Size consistency of a 2-RDM bound: one C–O π bond and two lone pairs of ketene, far from one C–N π bond and one lone pair of the molecule C=NCl with its H4–C–N–Cl dihedral at 115°

A. Ketene (C₂H₂O, SMILES C=C=O, with its heavy atoms numbered from the left). It lies in the yz plane. Bond lengths in Å: C2–O 1.16. We keep 6 electrons in 4 localized RHF/6-31G* orbitals, and freeze the other 16. Filled in the mean field: 1 = sp(O), 2 = πy(C2–O), 3 = px(O). Empty: 4 = πy*(C2–O).

B. The molecule CH₂ClN (SMILES C=NCl), turned about its C–N bond so that the dihedral H4–C–N–Cl is 115° (from 180°). Bond lengths in Å: C–N 1.25. We keep 4 electrons in 3 delocalized RHF/6-31G* orbitals, named by their main parts, and freeze the other 28. Filled in the mean field: 5 = sp(N) − π(C–N), 6 = sp(N) + π(C–N). Empty: 7 = π*(C–N).

H = Σ h_pq E_pq + ½ Σ (pq|rs)(E_pq E_rs − δ_qr E_ps), where E_pq = a_p†a_q + b_p†b_q, and a and b annihilate up and down electrons. Our bounds are for this finite model, defined by these rounded integrals, with h_pq = h_qp, (pq|rs) = (qp|rs) = (rs|pq) and all others zero. All energies are in millihartree.
h11 = −4181, h22 = −3545, h33 = −3721, h44 = −2508, h55 = −2284, h66 = −1984, h77 = −1545, h24 = 691, h56 = −79, h57 = −133, h67 = 309
(11|11) = 887, (11|22) = 613, (11|33) = 677, (11|44) = 471, (22|22) = 626, (22|33) = 600, (22|44) = 527, (33|33) = 705, (33|44) = 487, (44|44) = 572, (55|55) = 709, (55|66) = 521, (55|77) = 465, (66|66) = 539, (66|77) = 489, (77|77) = 529
(12|12) = 67, (13|13) = 86, (14|14) = 45, (23|23) = 29, (24|24) = 143, (34|34) = 12, (56|56) = 57, (57|57) = 60, (67|67) = 119
(11|24) = −194, (22|24) = −107, (33|24) = −130, (44|24) = 18, (55|56) = 56, (55|57) = 82, (55|67) = −123, (66|56) = 23, (66|57) = 10, (66|67) = −75, (77|56) = −17, (77|57) = −1, (77|67) = 2
(12|14) = −52, (23|34) = −13, (56|57) = −13, (56|67) = −31, (57|67) = −48

A and B are so far apart that they don't interact, but we treat them as one system, with one electron removed, so N = 9. Does the error of a lower bound add over the two, and how cheaply can we bound the energy E of the lowest doublet to within 0.4, using no density matrix that covers a whole molecule? The variational 2-RDM (two-electron reduced density matrix) lower bound, or bootstrap, is a semidefinite program. Its unknowns are the one- and two-body moments (expectation values), and it minimizes ⟨H⟩ under conditions that the true state meets. The moments that it finds, the minimizer, need not be those of any state. They can be taken real, and averaged over spin rotations, the changes of orbitals' signs that leave H unchanged and a common phase of A's orbitals. For an open shell, averaging over rotations makes the program smaller but the bound weaker. We start with the sum rules ⟨N⟩ = 9, ⟨E_pq N⟩ = 9⟨E_pq⟩ and ⟨S²⟩ = ¾, and with ⟨O†O⟩ ≥ 0 for every O that removes two electrons (the P condition), adds two (Q) or moves one (G). At each step we try further conditions, going on to larger ones, up to a limit, if none gains much. We shortlist them by their results, and from that list keep the cheapest that meets the target, or else the cheapest that gains at least two thirds as much as the best.

For orbital 1, say, α1 = a1†a1, β1 = b1†b1, α1′ = 1 − α1, n1 = E11, m1 = 2 − n1, q1 = n1 − 1, and z1, s1 and d1 project on zero, single and double occupation. A configuration lists the number of electrons in each orbital. The upper bound comes from a trial state, here the lowest doublet eigenvector, at −18384.044. Its main configurations, with their weights rounded down, are 2220210 89.6%, 2220201 3.9%, 2220120 3.2%, 2022210 1.6%, 2220111 0.75%, 2220012 0.26%. Numbers are computed in floating point unless they are called proved. Proved bounds are rounded outwards. Unproved energies and gains can be off by 1 in their last digit, as we round them so that they add up. Working uses the printed numbers, an expectation value given without working uses the unrounded moments, and a 0 may be a small number rounded.

The best way to share the electrons is A with 6 electrons and spin 0, at −13500.226, and B with 3 electrons and spin ½, at −4883.818. On each alone, P, Q and G leave gaps of 0.000 and 0.240, which add up to 0.240. H has no terms that link A and B, so equally good minimizers can differ in the moments that do, and a difference or violation there may cost no energy.

Step 1. P, Q and G give −18414.068, which leaves a gap of 30.024. We show a few of the moments, rounded, in units of 10⁻³. We mostly pick ones that differ a lot from the trial state's, or that a test below depends on.
moment | meaning | trial state | minimizer
m3 | holes in px(O) of A | 0 | 221
q6 | excess electrons in orbital 6 | −9 | 231
m2n4 | holes in πy(C2–O) of A times electrons in πy*(C2–O) of A | 73 | 127
m3n4 | holes in px(O) of A times electrons in πy*(C2–O) of A | 0 | 90
q6n7 | excess electrons in orbital 6 times electrons in π*(C–N) of B | −44 | −106
E42² | a pair from πy(C2–O) of A to πy*(C2–O) of A | −265 | −325
E76² | a pair from orbital 6 to π*(C–N) of B | −15 | −201
Against the trial state, the minimizer changes the terms of H that move no electrons by −10.31. Among the others, it saves most on moving a pair from orbital 6 to π*(C–N) of B (−22.14), then a pair from πy(C2–O) of A to πy*(C2–O) of A (−8.65).

From the trial state to the minimizer, A's mean number of electrons goes 6.0000 → 5.7060, its variance 0.0000 → 0.0387 and its squared spin 0.0000 → 0.2463. A's energy changes by +135.199, and B's by −165.223.

At each step we separately build a bound on each molecule's own energy, and may reserve a numbered test for one of them, even if other kinds of test promise more. To find the other numbered tests, we scan thousands of simple inequalities at the minimizer, and pick a few that it breaks, favouring short ones with a large estimated gain.

Erdahl's T1 condition is ⟨O†O + OO†⟩ ≥ 0 for any sum O of products of three annihilators. The three-body terms cancel.
(1) This tests the spins and occupations of πy(C2–O) of A, px(O) of A and πy*(C2–O) of A with the T1 operators u = a2a3b4 and v = b2a3a4, writing (u,v) for ⟨u†v + vu†⟩.
(u,u) = ⟨α2α3β4 + α2′α3′β4′⟩ = ⟨β4 + α2′α3′ − α2′β4 − α3′β4⟩ = 36 + 0 − 32 − 25 = −21, which is already impossible
(v,v) = ⟨β2α3α4 + β2′α3′α4′⟩ = ⟨α4 + β2′α3′ − β2′α4 − α3′α4⟩ = 36 + 0 − 32 − 20 = −16, which is already impossible
(u,v) = ⟨−a2†b4†b2a4⟩ = 0
For O = 2u + v, (O,O) = 4(−21) + (−16) + 4(0) = −100, which is impossible. The trial state gives 2.6.

(2) X = β2′ + α3′ + β3′ − β4 takes integer values, so X(X − 1) ≥ 0.
⟨½X(X − 1)⟩ = ⟨β4 + β2′α3′ + β2′β3′ − β2′β4 + α3′β3′ − α3′β4 − β3′β4⟩ = 36 + 0 + 0 − 32 + 0 − 25 − 20 = −41, which is impossible. The trial state gives 0.4.

(3) Let F be the part of H on molecule B.
Diagonalizing it for each number of electrons and spin that can occur there, and rounding down to eighths, shows that F is at least: (0, 0) 0, (1, ½) −2310.375, (2, 0) −3885.5, (2, 1) −3903.625, (3, ½) −4883.875, (3, 3/2) −4574, (4, 0) −5348.875, (4, 1) −5166.875, (5, ½) −5134.125, (6, 0) −4421.
With X = n5 + n6 + n7 − 3, it follows that F ≥ L = −4883.875 − 465 X. This is a subsystem constraint.
As plain numbers, the minimizer has ⟨F⟩ = −5049.04 and ⟨X⟩ = 0.294, so ⟨F − L⟩ = −5049.04 + 4883.875 + 465(0.294) = −28.455, which is impossible. The trial state gives 0.06.

T2 is like T1, but for products of a creator followed by two annihilators. T2′ extends T2 by letting each of its two squares add its own single annihilators, on any of the same orbitals, to O. Braces limit O to some orbitals. Three sets in braces give the orbitals for each of O's three factors. Doublet or quartet limits O to that spin. We can ask that a few orbitals have a positive reduced density matrix, with only the electron numbers and spins that the other orbitals can complete. Its higher moments are new unknowns, shared with any other condition on those orbitals.
A condition's cost is its number of Lagrange multipliers: one for an equation or inequality, and r(r + 1)/2 for each spin block with r rows, which makes 3724 for P, Q and G. Its least eigenvalue is that of its matrix at the current minimizer, in the moments' units, with a row for each distinct product of operators. Its gain is the rise in the bound when we add it and solve again. A density matrix has a row for each allowed state. Higher moments are chosen to make the least eigenvalue as large as possible, even where kept conditions share them.
We usually include T1 or T2 on one whole molecule, drawn at random. To search for good orbitals for another condition, we estimate the gains of many choices, solve with up to three of the most promising, and list the best. Other candidates may just take the orbitals of a numbered test. In all we solve with 14 conditions, and list 9.
condition | cost | least eigenvalue | gain
(1) alone | 1 | – | 5.781
(2) alone | 1 | – | 18.693
(3) alone | 1 | – | 23.885
T2 on {4}†{6,7}{5,6,7} | 42 | −25 | 2.287
quartet T2 on {4,6,7} | 45 | −19 | 1.166
density matrix of {2,3,4} | 104 | −2.0 | 21.605
T2′ on {4}†{6,7}{5,6,7} | 142 | −25 | 2.287
T1 on {4,5,6,7} | 220 | −39 | 18.699
T2 on {1,2,3,4} | 2380 | −7.0 | 0.782
We keep (3) alone, and the gap falls to 6.139.

Step 2. The unit is now 10⁻⁴.
moment | meaning | trial state | minimizer
q6 | excess electrons in orbital 6 | −90 | 1736
s6 | orbital 6 singly occupied | 9250 | 7717
m3n4 | holes in px(O) of A times electrons in πy*(C2–O) of A | 2 | 534
m5q6 | holes in orbital 5 times excess electrons in orbital 6 | 314 | 1255
E76² | a pair from orbital 6 to π*(C–N) of B | −146 | −1379

A's mean number of electrons goes 6.0000 → 5.8526, its variance 0.0000 → 0.0210 and its squared spin 0.0000 → 0.1161. A's energy changes by +62.464, and B's by −68.603.

(4) X = q6 + n7 − 2 m1 − m5 takes integer values, so X² ≥ X.
⟨X⟩ = ⟨q6 + n7 − 2 m1 − m5⟩ = 1736 + 1323 − 2(11) − 1585 = 1452
⟨X²⟩ = ⟨1 + 4 m1 + m5 + n7 + 8 z1 + 2 z5 − s6 + 2 d7 + 4 m1m5 − 4 m1q6 − 4 m1n7 − 2 m5q6 − 2 m5n7 + 2 q6n7⟩ = 10000 + 4(11) + 1585 + 1323 + 8(6) + 2(133) − 7717 + 2(425) + 4(10) − 4(2) − 4(13) − 2(1255) − 2(988) + 2(−696) = 501
⟨½X(X − 1)⟩ = ½(501) − ½(1452) = −475.5, which is impossible. The trial state gives 38.

(5) X = α2′ + β3′ − β4 takes integer values, so X(X − 1) ≥ 0.
⟨½X(X − 1)⟩ = ⟨β4 + α2′β3′ − α2′β4 − β3′β4⟩ = 247 + 1 − 236 − 128 = −116, which is impossible. The trial state gives 11.

The Brillouin conditions are ⟨[H, E_pq]⟩ = 0, which holds in any eigenstate.
We solve with 16 conditions, and list 10.
condition | cost | least eigenvalue | gain
(5) alone | 1 | – | 3.330
(4) alone | 1 | – | 3.053
Brillouin conditions | 21 | – | 0.000
T1 on {5,6,7} | 37 | −173 | 0.000
density matrix of {2,3,4} | 104 | −14 | 5.748
T2′ on {4}†{2,4}{2,3,4} | 111 | −22 | 0.051
doublet T2 on {2,3,4}†{2,4}{2,3,4} | 300 | −35 | 0.710
quartet T2 on {1,2,3,4} | 300 | −0.74 | 0.030
density matrices of {1,2,4}, {2,3,4} and {2,4,7} | 312 | −14 | 5.817
T2 on {2,3,4}†{2,4}{2,3,4} | 345 | −35 | 0.763
We keep the density matrix of {2,3,4}, and the gap falls to 0.391.

In place of our additions, the density matrices of {1,2,3,4} and {5,6,7} would treat each molecule exactly, cost 951 and leave 0.000. Since H conserves A's number of electrons, we could also fix it with further sum rules, and take the least of the bounds for all possible numbers. For those nearest the trial state's, P, Q and G alone then give −18296.882 for 5, −18384.480 for 6 and −17122.223 for 7.

Our two additions cost 105, and meet the target. Leaving out each addition in turn would lose 8.028 and 5.748. For comparison, P, Q and G would leave 3.106 with all of T1 at a cost of 6958, or 21.703 with all of T2′ at a cost of 74781.

For the member of the multiplet with Sz = S, which S₊ annihilates, instead of the average over rotations, P, Q and G alone would cost 10675 and leave an energy gap of 16.649.

For the conditions that we kept, the Lagrange multipliers write H as a constant plus terms with nonnegative expectation values (a sum-of-squares certificate, too long to print). Rounding them and the trial state, checking in exact arithmetic and rounding the result outwards proves −18384.435 ≤ E ≤ −18384.043.
Evaluating the certificate in the trial state shows where the remaining gap is, rounded so as to add up: 0.092 in P, 0.031 in Q, 0.036 in G, 0.057 in (3) and 0.175 in the density matrix of {2,3,4}.